Raising a lower bound with many small moment matrices: 6 electrons in 5 orbitals of the molecule CH₄FN (SMILES CNF)

The molecule CH₄FN (SMILES CNF). Bond lengths in Å: C–N 1.44; N–F 1.42. We keep 6 electrons in 5 atom-centred combinations of RHF/6-31G orbitals, and freeze the other 20. They are 1 = sp(N→F), 2 = sp(F→N), 3 = sp(C→N), 4 = sp(N→C), 5 = sp(N).

Let a_p and b_p remove an up and a down electron from orbital p, and E_pq = a_p†a_q + b_p†b_q. Then H = Σ h_pq E_pq + ½ Σ (pq|rs) (E_pq E_rs − δ_qr E_ps) is defined by these rounded integrals, with h_pq = h_qp and (pq|rs) = (qp|rs) = (rs|pq). Any others are set to zero. That can drop small repulsion integrals, apart from their mean field, which we add to h. With that and the rounding, this H is only a model of the active space. Energies are in millihartree.
h11 = −3427, h22 = −2920, h33 = −2317, h44 = −3540, h55 = −3241, h12 = −386, h13 = −46, h14 = −136, h15 = −120, h23 = −30, h24 = −80, h25 = −66, h34 = −480, h35 = −83, h45 = −139
(11|11) = 842, (11|22) = 494, (11|33) = 393, (11|44) = 745, (11|55) = 661, (22|22) = 1064, (22|33) = 268, (22|44) = 388, (22|55) = 363, (33|33) = 764, (33|44) = 513, (33|55) = 366, (44|44) = 955, (44|55) = 660, (55|55) = 774
(12|12) = 12, (13|13) = 4, (14|14) = 75, (15|15) = 64, (24|24) = 2, (25|25) = 2, (34|34) = 14, (35|35) = 8, (45|45) = 57
(11|12) = 12, (11|13) = 16, (11|14) = 30, (11|15) = 37, (11|24) = 6, (11|25) = 6, (11|34) = −8, (11|35) = 14, (22|13) = 14, (22|14) = 38, (22|15) = 40, (22|23) = −2, (22|24) = −14, (22|25) = −25, (22|35) = 5, (22|45) = −13, (33|12) = −2, (33|13) = −15, (33|14) = 6, (33|15) = −15, (33|23) = −2, (33|24) = 5, (33|25) = 3, (33|34) = 22, (33|35) = −33, (33|45) = 19, (44|12) = −8, (44|13) = 4, (44|14) = 15, (44|15) = −16, (44|24) = 8, (44|25) = 8, (44|34) = 14, (44|45) = 32, (55|12) = −5, (55|13) = 11, (55|14) = −26, (55|15) = 19, (55|24) = 6, (55|25) = 11, (55|34) = −8, (55|35) = 25, (55|45) = 32
(12|14) = 8, (12|15) = 8, (12|45) = −4, (13|15) = 6, (13|34) = −2, (13|35) = 2, (13|45) = −4, (14|15) = 17, (14|24) = −4, (14|25) = −5, (14|34) = 2, (14|35) = −5, (14|45) = −8, (15|24) = −4, (15|25) = −3, (15|34) = −5, (15|35) = 5, (15|45) = −9, (24|45) = 2, (25|45) = 2, (34|35) = −3, (34|45) = 4

E₀ is the lowest energy of this finite-basis H for 6 electrons with total spin 0. ⟨H⟩ is linear in the moments γ_pq = ⟨E_pq⟩ and Γ(pq|rs) = ⟨E_pq E_rs⟩ − δ_qr γ_ps, the spin-free one- and two-electron reduced density matrices (RDMs). As H is real, we can take the state to be real, with γ_pq = γ_qp and Γ(pq|rs) = Γ(rs|pq) = Γ(qp|sr). Minimizing ⟨H⟩ over all values of the moments that meet a chosen set of necessary conditions is a semidefinite program, and gives a lower bound (the variational 2-RDM method, or bootstrap).

Our operators are the excitations E_pq, the triplet excitations M_pq = √6 b_p†a_q, the singlet pairs S_pq = b_q a_p + b_p a_q, the triplet pairs T_pq = √6 a_q a_p, the hole pairs S† and T†, and c_p = √2 a_p and c†. The square roots only clear fractions. Averaging a state over all directions of its spin leaves γ and Γ unchanged, so we always do so, for trial states too. Then γ and Γ determine the averages of our operators' products. Normal ordering gives
⟨M_pq†M_rs⟩ = 3δ_pr γ_qs − Γ(qp|rs) − 2Γ(qs|rp)
⟨S_pq†S_rs⟩ = Γ(pr|qs) + Γ(ps|qr)

The N-representability conditions that we impose are:
- Sum rules, two for the number of electrons and one for the total spin: Σ γ_pp = 6, Σ_r Γ(pq|rr) = 5γ_pq and Σ_r Γ(pr|rq) = −γ_pq.
- Box bounds: 0 ≤ γ_pp ≤ 2, 0 ≤ Γ(pp|qq) ≤ 4, and any other γ is within ±1 and Γ within ±2.
- ⟨A†A⟩ ≥ 0 for each single operator A above.
- The square O†O has ⟨O†O⟩ ≥ 0 for every real combination O of the operators in a chosen basis, so that their moment matrix ⟨A†B⟩ is positive semidefinite. It has a block for each type of operator, and the constant 1 counts as type E. Complete blocks give the P (S, T), Q (S†, T†) and G (E, M) conditions.

This H is small enough to diagonalize, so we do that first. To make a trial state, we take the main kets of the exact lowest state, and optimize and round their amplitudes. This trial state, which we don't normalize, gives an upper bound. In its kets, pq creates the singlet pair a_p†b_q† + a_q†b_p†, and pp creates a_p†b_p†.
ψ = 100|22 44 55⟩ + 92|22 34 55⟩ + 86|12 34 55⟩ + 83|12 44 55⟩ + 60|12 33 55⟩ + 60|22 33 55⟩ + 44|11 34 55⟩ + 40|11 44 55⟩ + 35|11 33 55⟩ − 10|23 44 55⟩ − 6|11 22 34⟩ − 6|11 22 44⟩ + 6|24 33 55⟩ − 5|13 44 55⟩ − 4|11 22 33⟩ − 4|11 22 55⟩ − 3|11 23 55⟩ − 3|11 24 55⟩ − 3|11 25 34⟩ − 3|11 25 44⟩ + 3|14 23 55⟩ + 3|14 33 55⟩ − 2|11 25 33⟩ − 2|12 33 44⟩ − 2|22 33 44⟩ − 2|22 33 45⟩ + |11 22 35⟩ + |11 23 44⟩ − |12 33 45⟩ − |12 35 44⟩ − |15 22 34⟩
Its energy is U ≈ −12638.382, and its correlation energy, counted from the determinant of its most occupied natural orbitals, is 48. The orbitals hold 0.73, 1.27, 0.85, 1.16 and 2.00 electrons, each rounded separately. By the gap we mean U minus the lower bound, and by a gain or loss a rise or fall of the lower bound. We also solve with complete blocks beforehand, and use that bound and E₀ to judge our progress and decide when to stop.

We start with these operators in the basis:
Complete blocks: S†, T†
The bound is then −12973.

Small matrices are cheaper than large ones, so instead of enlarging that basis we now choose small sets of operators of one type, and require each set's own moment matrix to be positive semidefinite. Sets may overlap. A step can start a new set, extend one, or merge two, and its cost is the number of new entries below the diagonal. At each step we look for moves that would rule out the current minimizer, and shortlist them by cheap estimates that use ψ. We try each candidate by solving again, and keep the one that gains most for its cost. Those that we show or work through are picked afterwards: the best of each sort of move, and a random sample of the others. Choices are made before rounding, and ties or very near ties are broken arbitrarily. Gains, losses and computed bounds follow from the rounded gaps, so a very small gain or loss shows as zero. Moments, matrix entries, weights and other diagnostics are each rounded from unrounded values, so they can disagree in the last digits, or show as zero when small. Numbers are computed in floating point unless they are called proved. Proved bounds are rounded outwards, and the windows between them come from the printed numbers, as do percentages. By the minimizer we mean the optimal moments, taken near their analytic centre if they aren't unique.

Steps 1 to 16, showing only what we keep:
step | gap | choice | cost | gain
1 | 335 | start {M31, M32} | 1 | 204
2 | 130.6 | start {S12, S22} | 1 | 17.6
3 | 113.0 | start {S11, S33} | 1 | 17.7
4 | 95.3 | add S34 to {S11, S33} | 2 | 29.0
5 | 66.3 | start {E21, E22, E44} | 3 | 6.4
6 | 59.9 | start {M43, M44} | 1 | 9.9
7 | 50.0 | add E43 to {E21, E22, E44} | 3 | 6.1
8 | 43.9 | add M51 to {M43, M44} | 2 | 4.6
9 | 39.3 | start {S11, S12, S44} | 3 | 2.7
10 | 36.6 | add S34 to {S11, S12, S44} | 3 | 3.2
11 | 33.4 | add E11 to {E21, E22, E43, E44} | 4 | 2.7
12 | 30.7 | add E12 to {E11, E21, E22, E43, E44} | 5 | 6.8
13 | 23.94 | add M53 to {M43, M44, M51} | 3 | 3.71
14 | 20.23 | merge {S11, S33, S34} and {S11, S12, S34, S44} | 2 | 1.32
15 | 18.91 | add E24 to {E11, E12, E21, E22, E43, E44} | 6 | 1.62
16 | 17.29 | add S14 to {S11, S12, S33, S34, S44} | 5 | 1.14

The dual solution is a certificate: it writes ⟨H⟩ as the bound plus nonnegative terms, such as weighted squares. A term's slack is its value in ψ, so the slacks add up to the gap and show where the bound, or ψ, falls short. In a tight certificate, an operator's square can therefore have a large weight only if the operator nearly annihilates ψ. A certificate's split into squares isn't unique, so squares that we quote in different places can come from different splits.

Step 17. The gap is 16.15. We try 21 candidates, and show 5.
Slack in each block or other part of the certificate, leaving out any that rounds to zero: E 1.2, M 0.6, S 1.0, S† 11.0, T† 2.4.
Terms with most slack, taking at most one from each block: the square of S55† + 0.86 S14† + 0.77 S13† + 0.74 S45† + … with weight 40 has 3.3; the square of T13† + 0.54 T23† + 0.46 T14† − 0.45 T12† + … with weight 28 has 1.2; the square of E22 − 0.94 E21 − 0.67 E11 + 0.37 E12 + … with weight 173 has 1.2.
The minimizer has Γ(33|33) = 0.261 (0.278 in ψ) and Γ(34|35) = 0.040 (0.008 in ψ; coefficient −6 in ⟨H⟩, counting every term with this moment). For A = S33, B = S34 and C = S45,
⟨A†A⟩ = 2Γ(33|33) = 0.5218
⟨A†B⟩ = 2Γ(33|34) = 0.7801, ⟨B†B⟩ = Γ(33|44) + Γ(34|43) = 1.177
⟨A†C⟩ = 2Γ(34|35) = 0.079, ⟨B†C⟩ = Γ(34|45) + Γ(35|44) = −0.051, ⟨C†C⟩ = Γ(44|55) + Γ(45|54) = 1.15
So O = A − 0.66B − 0.1C has ⟨O†O⟩ = −0.0063, against 0.013 in ψ.
candidate | a violated O | ⟨O†O⟩ | in ψ | cost | gain
merge {S12, S22} and {S11, S12, S14, S33, S34, S44} | S34 − 0.8 S44 − 0.5 S11 − 0.4 S33 + 0.25 S22 + 0.2 S14 | −0.014 | 0.017 | 5 | 0.83
add E52 to {E11, E12, E21, E22, E24, E43, E44} | E52 − 0.4 E11 + 0.3 E12 | −0.0053 | 0.0087 | 7 | 0.44
add S11 to {S12, S22} | S12 − 0.7 S11 − 0.6 S22 | −0.038 | 0.014 | 2 | 0.43
add S45 to {S11, S12, S14, S33, S34, S44} | S33 − 0.7 S34 + 0.1 S14 − 0.1 S45 | −0.010 | 0.010 | 6 | 0.75
start {M11, M21, M41} | M21 + 0.5 M11 + 0.1 M41 | −0.023 | 0.0091 | 3 | 0.44
We add S11 to {S12, S22}.

Step 18. The gap is 15.72. We try 21 candidates, and show 6.
The off-diagonal moments that lower the minimizer's energy most, relative to ψ, are γ35 = 0.030 (0.004 in ψ; coefficient −166 in ⟨H⟩), γ14 = 0.057 (0.045 in ψ; coefficient −272 in ⟨H⟩) and Γ(15|15) = −0.08 (−0.04 in ψ; coefficient 64 in ⟨H⟩).
candidate | a violated O | ⟨O†O⟩ | in ψ | cost | gain
merge {S11, S12, S14, S33, S34, S44} and {S11, S12, S22} | S12 − 0.9 S22 − 0.8 S34 + 0.8 S44 − 0.5 S14 | −0.14 | 0.076 | 4 | 0.40
add M35 to {M43, M44, M51, M53} | M43 − 0.6 M44 − 0.5 M53 + 0.1 M35 | −0.012 | 0.047 | 4 | 0.79
add M45 to {M43, M44, M51, M53} | M43 − 0.6 M44 − 0.6 M53 − 0.1 M45 | −0.019 | 0.038 | 4 | 0.84
add S23 to {S11, S12, S14, S33, S34, S44} | S33 + 0.7 S14 − 0.7 S34 − 0.6 S23 | −0.068 | 0.028 | 6 | 0.18
add S55 to {S11, S12, S14, S33, S34, S44} | S33 + 0.9 S11 − 0.6 S34 − 0.5 S12 + 0.1 S55 | −0.027 | 0.032 | 6 | 0.91
start {M52, M55} | M55 − 0.6 M52 | −0.011 | 0.0013 | 1 | 0.06
We add M45 to {M43, M44, M51, M53}.

Step 19. The gap is 14.88. We try 20 candidates, and show 5.
The minimizer has γ55 = 1.983 (1.996 in ψ). For A = M55 and B = M52,
⟨A†A⟩ = 3γ55 − 3Γ(55|55) = 0.001
⟨A†B⟩ = 3γ25 − 3Γ(25|55) = 0.021, ⟨B†B⟩ = 3γ22 − 2Γ(22|55) − Γ(25|52) = 0.024
So O = A − 0.6B has ⟨O†O⟩ = −0.016, against 0.0013 in ψ.
candidate | a violated O | ⟨O†O⟩ | in ψ | cost | gain
merge {S11, S12, S14, S33, S34, S44} and {S11, S12, S22} | S12 − 0.9 S22 − 0.8 S34 + 0.8 S44 − 0.4 S14 | −0.13 | 0.049 | 4 | 0.45
add E23 to {E11, E12, E21, E22, E24, E43, E44} | E23 − 0.9 E44 − 0.8 E24 + 0.8 E43 + 0.3 E22 | −0.14 | 0.036 | 7 | 0.32
add S35 to {S11, S12, S14, S33, S34, S44} | S34 − 0.9 S33 − 0.4 S44 + 0.1 S35 | −0.0058 | 0.0066 | 6 | 0.32
add S25 to {S11, S12, S22} | S12 − 0.9 S11 − 0.5 S22 + 0.2 S25 | −0.032 | 0.040 | 3 | 0.53
start {M52, M55} | M55 − 0.6 M52 | −0.016 | 0.0013 | 1 | 0.16
We add S25 to {S11, S12, S22}.

Step 20. The gap is 14.35. We try 19 candidates, and show 5.
The minimizer has γ55 = 1.986 (1.996 in ψ). For A = M55 and B = M52,
⟨A†A⟩ = 3γ55 − 3Γ(55|55) = 0
⟨A†B⟩ = 3γ25 − 3Γ(25|55) = 0.015, ⟨B†B⟩ = 3γ22 − 2Γ(22|55) − Γ(25|52) = 0.023
So O = A − 0.5B has ⟨O†O⟩ = −0.0093, against 0.0011 in ψ.
candidate | a violated O | ⟨O†O⟩ | in ψ | cost | gain
merge {S11, S12, S14, S33, S34, S44} and {S11, S12, S22, S25} | S12 − 0.9 S22 − 0.4 S14 + 0.1 S25 | −0.055 | 0.086 | 8 | 0.74
add E31 to {E11, E12, E21, E22, E24, E43, E44} | E22 − 0.9 E21 − 0.85 E11 + 0.5 E12 − 0.21 E44 − 0.2 E31 | −0.022 | 0.031 | 7 | 0.66
add S22 to {S11, S12, S14, S33, S34, S44} | S12 − 0.9 S22 − 0.4 S14 | −0.049 | 0.080 | 6 | 0.63
add S55 to {S11, S12, S22, S25} | S12 − 0.8 S11 − 0.5 S22 + 0.1 S25 − 0.08 S55 | −0.022 | 0.013 | 4 | 0.58
start {M52, M55} | M55 − 0.5 M52 | −0.0093 | 0.0011 | 1 | 0.13
We add S55 to {S11, S12, S22, S25}.

Step 21. The gap is 13.77. We try 20 candidates, and show 5.
The minimizer has Γ(33|44) = 0.605 (0.575 in ψ) and Γ(23|44) = −0.04 (−0.09 in ψ; coefficient 0 in ⟨H⟩). For A = M43, B = M44 and C = M42,
⟨A†A⟩ = 3γ33 − 2Γ(33|44) − Γ(34|43) = 0.769
⟨A†B⟩ = 3γ34 − 3Γ(34|44) = 1.159, ⟨B†B⟩ = 3γ44 − 3Γ(44|44) = 1.76
⟨A†C⟩ = 3γ23 − 2Γ(23|44) − Γ(24|43) = −0.22, ⟨B†C⟩ = 3γ24 − 3Γ(24|44) = 0.11, ⟨C†C⟩ = 3γ22 − 2Γ(22|44) − Γ(24|42) = 1.49
So O = A − 0.7B + 0.2C has ⟨O†O⟩ = −0.050, against 0.039 in ψ.
candidate | a violated O | ⟨O†O⟩ | in ψ | cost | gain
add E31 to {E11, E12, E21, E22, E24, E43, E44} | E22 − 0.9 E21 − 0.84 E11 + 0.5 E12 − 0.3 E31 − 0.2 E44 | −0.029 | 0.054 | 7 | 0.88
add M33 to {M43, M44, M45, M51, M53} | M43 + 0.64 M33 − 0.5 M53 − 0.1 M45 | −0.018 | 0.026 | 5 | 0.69
add S23 to {S11, S12, S14, S33, S34, S44} | S33 + 0.8 S14 − 0.7 S23 − 0.7 S34 | −0.17 | 0.037 | 6 | 0.60
add S24 to {S11, S12, S14, S33, S34, S44} | S14 + 0.9 S34 − 0.9 S44 − 0.7 S24 | −0.17 | 0.036 | 6 | 1.02
start {M42, M43, M44} | M43 − 0.7 M44 + 0.2 M42 | −0.050 | 0.039 | 3 | 0.45
We add S24 to {S11, S12, S14, S33, S34, S44}.

Step 22. The gap is 12.75. We try 18 candidates, and show 8.
The minimizer has Γ(33|44) = 0.604 (0.575 in ψ) and Γ(33|34) = 0.390 (0.396 in ψ; coefficient 44 in ⟨H⟩). For A = M33, B = M34 and C = M32,
⟨A†A⟩ = 3γ33 − 3Γ(33|33) = 1.778
⟨A†B⟩ = 3γ34 − 3Γ(33|34) = 1.717, ⟨B†B⟩ = 3γ44 − 2Γ(33|44) − Γ(34|43) = 1.670
⟨A†C⟩ = 3γ23 − 3Γ(23|33) = −0.21, ⟨B†C⟩ = 3γ24 − Γ(23|34) − 2Γ(24|33) = 0.20, ⟨C†C⟩ = 3γ22 − 2Γ(22|33) − Γ(23|32) = 2.29
So O = A − B + 0.2C has ⟨O†O⟩ = −0.058, against 0.039 in ψ.
candidate | a violated O | ⟨O†O⟩ | in ψ | cost | gain
merge {S11, S12, S22, S25, S55} and {S11, S12, S14, S24, S33, S34, S44} | (no short one found with round coefficients and a sizeable violation) | – | – | 15 | 1.22
add E23 to {E11, E12, E21, E22, E24, E43, E44} | E23 − 0.8 E24 − 0.8 E44 + 0.7 E43 + 0.2 E22 | −0.081 | 0.032 | 7 | 0.36
add M33 to {M43, M44, M45, M51, M53} | M33 + 0.7 M43 + 0.6 M51 + 0.55 M44 | −0.022 | 0.016 | 5 | 0.70
add M34 to {M43, M44, M45, M51, M53} | M34 + M44 | −0.0091 | 0.011 | 5 | 0.21
add S55 to {S11, S12, S14, S24, S33, S34, S44} | S34 − 0.7 S33 − 0.6 S44 − 0.05 S55 | −0.0076 | 0.018 | 7 | 0.55
start {E13, E14, E52} | E52 + 0.6 E13 − 0.6 E14 | −0.028 | 0.022 | 3 | 0.08
start {M32, M33, M34} | M33 − M34 + 0.2 M32 | −0.058 | 0.039 | 3 | 0.30
start {M34, M44} | M34 + M44 | −0.0091 | 0.011 | 1 | 0.11
We add M33 to {M43, M44, M45, M51, M53}.

Step 23. The gap is 12.05. We try 19 candidates, and show 6.
Slack by part: E 1.1, M 1.2, S 1.2, S† 6.8, T† 1.8.
Terms with most slack: the square of S23† − 0.9 S55† + 0.83 S24† − 0.73 S14† + … with weight 38 has 2.5; the square of E22 − 0.94 E21 − 0.75 E11 + 0.45 E12 + … with weight 173 has 1.1.
The minimizer has Γ(15|24) = 0.04 (0.00 in ψ; coefficient −8 in ⟨H⟩) and Γ(15|23) = −0.013 (0.001 in ψ; coefficient 0 in ⟨H⟩). For A = M52, B = M13 and C = M14,
⟨A†A⟩ = 3γ22 − 2Γ(22|55) − Γ(25|52) = 0.02
⟨A†B⟩ = −Γ(13|25) − 2Γ(15|23) = 0.05, ⟨B†B⟩ = 3γ33 − 2Γ(11|33) − Γ(13|31) = 1.47
⟨A†C⟩ = −Γ(14|25) − 2Γ(15|24) = −0.11, ⟨B†C⟩ = 3γ34 − 2Γ(11|34) − Γ(13|41) = 1.82, ⟨C†C⟩ = 3γ44 − 2Γ(11|44) − Γ(14|41) = 2.33
So O = A − 0.7B + 0.6C has ⟨O†O⟩ = −0.15, against 0.043 in ψ.
candidate | a violated O | ⟨O†O⟩ | in ψ | cost | gain
merge {S11, S12, S22, S25, S55} and {S11, S12, S14, S24, S33, S34, S44} | (no short one found with round coefficients and a sizeable violation) | – | – | 15 | 1.00
add M12 to {M33, M43, M44, M45, M51, M53} | M43 + 0.65 M33 + 0.5 M51 + 0.1 M12 | −0.018 | 0.020 | 6 | 1.03
start {E23, E24, E51} | E51 + 0.8 E23 − 0.6 E24 | −0.044 | 0.019 | 3 | 0.12
start {M12, M33, M43} | M43 + 0.67 M33 + 0.1 M12 | −0.0075 | 0.021 | 3 | 0.17
start {M13, M14, M51} | M51 + 0.8 M13 − 0.6 M14 | −0.14 | 0.068 | 3 | 0.13
start {M13, M14, M52} | M52 − 0.7 M13 + 0.6 M14 | −0.15 | 0.043 | 3 | 0.18
We add M12 to {M33, M43, M44, M45, M51, M53}.

Step 24. The gap is 11.02. We try 21 candidates, and show 7.
The minimizer has Γ(24|33) = 0.00 (0.05 in ψ; coefficient 10 in ⟨H⟩) and Γ(33|44) = 0.591 (0.575 in ψ). For A = M33, B = M34 and C = M32,
⟨A†A⟩ = 3γ33 − 3Γ(33|33) = 1.748
⟨A†B⟩ = 3γ34 − 3Γ(33|34) = 1.712, ⟨B†B⟩ = 3γ44 − 2Γ(33|44) − Γ(34|43) = 1.716
⟨A†C⟩ = 3γ23 − 3Γ(23|33) = −0.24, ⟨B†C⟩ = 3γ24 − Γ(23|34) − 2Γ(24|33) = 0.22, ⟨C†C⟩ = 3γ22 − 2Γ(22|33) − Γ(23|32) = 2.29
So O = A − B + 0.2C has ⟨O†O⟩ = −0.052, against 0.039 in ψ.
candidate | a violated O | ⟨O†O⟩ | in ψ | cost | gain
merge {S11, S12, S22, S25, S55} and {S11, S12, S14, S24, S33, S34, S44} | (no short one found with round coefficients and a sizeable violation) | – | – | 15 | 1.07
add E25 to {E11, E12, E21, E22, E24, E43, E44} | E22 − 0.95 E21 − 0.76 E11 + 0.46 E12 − 0.23 E44 − 0.1 E25 | −0.0022 | 0.0084 | 7 | 0.29
add M15 to {M12, M33, M43, M44, M45, M51, M53} | M43 + 0.65 M33 + 0.6 M51 + 0.07 M12 − 0.07 M15 | −0.010 | 0.022 | 7 | 0.39
add M23 to {M12, M33, M43, M44, M45, M51, M53} | M43 − 0.7 M44 − 0.2 M23 | −0.015 | 0.047 | 7 | 0.62
add S15 to {S11, S12, S22, S25, S55} | S12 − 0.7 S22 − 0.5 S11 − 0.5 S15 + 0.42 S25 − 0.06 S55 | −0.015 | 0.020 | 5 | 0.26
add S13 to {S11, S12, S14, S24, S33, S34, S44} | S14 + S34 − S44 − 0.8 S13 | −0.045 | 0.018 | 7 | 0.20
start {M32, M33, M34} | M33 − M34 + 0.2 M32 | −0.052 | 0.039 | 3 | 0.14
We add M23 to {M12, M33, M43, M44, M45, M51, M53}.

Step 25. The gap is 10.40. We try 18 candidates, and show 7.
Off the diagonal, the energy is lowered most by Γ(15|33) = 0.07 (0.01 in ψ; coefficient −30 in ⟨H⟩), Γ(14|41) = −0.445 (−0.422 in ψ; coefficient 75 in ⟨H⟩), Γ(45|45) = −0.033 (−0.008 in ψ; coefficient 57 in ⟨H⟩) and Γ(14|15) = −0.04 (0.00 in ψ; coefficient 34 in ⟨H⟩).
The minimizer has Γ(33|33) = 0.2697 (0.278 in ψ), Γ(35|35) = −0.048 (−0.01 in ψ; coefficient 8 in ⟨H⟩), Γ(33|34) = 0.3933, Γ(33|44) = 0.5895, Γ(34|43) = 0.5657, Γ(35|45) = 0.050 and Γ(55|55) = 1.99. For O = S33 − 0.7 S34 + 0.04 S55,
⟨O†O⟩ = 2Γ(33|33) + 0.49[Γ(33|44) + Γ(34|43)] + 0.0032Γ(55|55) − 2.8Γ(33|34) + 0.16Γ(35|35) − 0.112Γ(35|45) = 0.5394 + 0.5660 + 0.0064 − 1.1012 − 0.0077 − 0.0056 = −0.0027, against 0.0076 in ψ.
candidate | a violated O | ⟨O†O⟩ | in ψ | cost | gain
add E15 to {E11, E12, E21, E22, E24, E43, E44} | E21 − E22 + 0.84 E11 − 0.5 E12 + 0.2 E43 − 0.07 E15 | −0.0024 | 0.0075 | 7 | 0.22
add M15 to {M12, M23, M33, M43, M44, M45, M51, M53} | M43 + 0.66 M33 + 0.6 M51 + 0.1 M12 − 0.06 M15 − 0.06 M23 | −0.0063 | 0.025 | 8 | 0.27
add S24 to {S11, S12, S22, S25, S55} | S12 − 0.8 S11 − 0.56 S22 + 0.1 S24 + 0.1 S25 − 0.06 S55 | −0.0068 | 0.010 | 5 | 0.14
add S55 to {S11, S12, S14, S24, S33, S34, S44} | S34 − 0.9 S33 − 0.4 S44 − 0.1 S11 − 0.06 S55 | −0.012 | 0.014 | 7 | 0.47
start {E13, E14, E51} | E51 − 0.6 E13 + 0.6 E14 | −0.032 | 0.022 | 3 | 0.09
start {M13, M14, M51} | M51 + 0.8 M13 − 0.7 M14 | −0.16 | 0.067 | 3 | 0.13
start {M13, M14, M52} | M52 − 0.8 M13 + 0.6 M14 | −0.13 | 0.057 | 3 | 0.16
We add S55 to {S11, S12, S14, S24, S33, S34, S44}.

Step 26. The gap is 9.93. We try 18 candidates, and show 6.
The minimizer has Γ(14|25) = 0.033 (0.001 in ψ; coefficient −10 in ⟨H⟩) and Γ(15|24) = 0.04 (0.00 in ψ; coefficient −8 in ⟨H⟩). For A = M51, B = M23 and C = M24,
⟨A†A⟩ = 3γ11 − 2Γ(11|55) − Γ(15|51) = 0.03
⟨A†B⟩ = −2Γ(13|25) − Γ(15|23) = 0.03, ⟨B†B⟩ = 3γ33 − 2Γ(22|33) − Γ(23|32) = 1.05
⟨A†C⟩ = −2Γ(14|25) − Γ(15|24) = −0.11, ⟨B†C⟩ = 3γ34 − 2Γ(22|34) − Γ(23|42) = 1.07, ⟨C†C⟩ = 3γ44 − 2Γ(22|44) − Γ(24|42) = 1.14
So O = A − 0.7B + 0.7C has ⟨O†O⟩ = −0.14, against 0.038 in ψ.
candidate | a violated O | ⟨O†O⟩ | in ψ | cost | gain
merge {S11, S12, S22, S25, S55} and {S11, S12, S14, S24, S33, S34, S44, S55} | (no short one found with round coefficients and a sizeable violation) | – | – | 10 | 0.35
add M15 to {M12, M23, M33, M43, M44, M45, M51, M53} | M43 + 0.66 M33 + 0.6 M51 + 0.1 M12 − 0.06 M15 − 0.06 M23 | −0.0066 | 0.025 | 8 | 0.27
add M24 to {M12, M23, M33, M43, M44, M45, M51, M53} | M51 − 0.7 M23 + 0.7 M24 | −0.14 | 0.038 | 8 | 0.29
add S45 to {S11, S12, S22, S25, S55} | S12 − 0.8 S11 − 0.5 S22 + 0.1 S25 − 0.1 S45 − 0.06 S55 | −0.020 | 0.018 | 5 | 0.32
start {E13, E14, E51} | E51 − 0.6 E13 + 0.6 E14 | −0.038 | 0.022 | 3 | 0.11
start {M13, M14, M52} | M52 − 0.7 M13 + 0.6 M14 | −0.14 | 0.043 | 3 | 0.18
We add S45 to {S11, S12, S22, S25, S55}.

Steps 27 to 30, showing only what we keep:
step | gap | choice | cost | gain
27 | 9.61 | add M25 to {M12, M23, M33, M43, M44, M45, M51, M53} | 8 | 0.40
28 | 9.21 | add E25 to {E11, E12, E21, E22, E24, E43, E44} | 7 | 0.32
29 | 8.89 | add S34 to {S11, S12, S22, S25, S45, S55} | 6 | 0.20
30 | 8.69 | add M52 to {M12, M23, M25, M33, M43, M44, M45, M51, M53} | 9 | 0.19

We stop here to keep the program small. We end with 5 sets and 123 entries, for which the bound is −12646.88 and the gap is 8.50:
set | loss if removed
E11, E12, E21, E22, E24, E25, E43, E44 | 38.0
M31, M32 | 0.00
M12, M23, M25, M33, M43, M44, M45, M51, M52, M53 | 11.03
S11, S12, S14, S24, S33, S34, S44, S55 | 17.03
S11, S12, S22, S25, S34, S45, S55 | 2.24
Merging all the sets of each type would take 149 entries and leave a gap of 8.20.

Completing every block, which gives all of P, Q and G, would leave a gap of 2.655. Adding the T1 and T2 conditions as well, ⟨O†O + OO†⟩ ≥ 0 for every cubic O, would leave 0.627.

The sum-of-squares certificate for the conditions that we chose, rounded to rational numbers and verified in exact arithmetic, proves E₀ ≥ −12646.88. These are some of its main squares:
weight | operator | slack
210 | S34† + 0.88 S33† + 0.18 S44† + 0.16 S45† + … | 0.8
177 | E22 − 0.92 E21 − 0.73 E11 + 0.45 E12 + … | 1.2
140 | M43 + 0.5 M33 − 0.21 M53 − 0.18 M44 + … | 0.9
115 | S22† + 0.75 S12† + 0.21 S11† + 0.13 S25† + … | 0.1
41 | S12 − 0.64 S11 − 0.61 S22 − 0.06 S45 + … | 0.3
29 | S44 − 0.98 S34 − 0.4 S14 + 0.39 S11 + … | 0.3
The operator S34† + 0.9 S33† puts an electron into the bonding combination of sp(N→C) and sp(C→N), φ4 + 0.9φ3 (where φ_p is orbital p), which already holds 1.98 electrons. So its square averages to only 0.013 in ψ, against 1.1 for S34† alone.
The operator E22 − 1.3 E21 takes an electron from the antibonding combination of sp(F→N) and sp(N→F), φ2 − 1.3φ1, which holds only 0.04 electrons. So its square averages to only 0.12 in ψ, against 2.0 for E22 alone.
The operator M43 + 0.9 M33 puts an electron into the bonding combination of sp(N→C) and sp(C→N), φ4 + 0.9φ3, which already holds 1.98 electrons. So its square averages to only 0.077 in ψ, against 0.83 for M43 alone.

With the trial state, we have proved −12646.88 ≤ E₀ ≤ −12638.38, a window of 8.50, or 18% of ψ's correlation energy. Our earlier diagonalization gave E₀ ≈ −12639.00, so the lower bound is off by 7.88 and the upper by 0.62.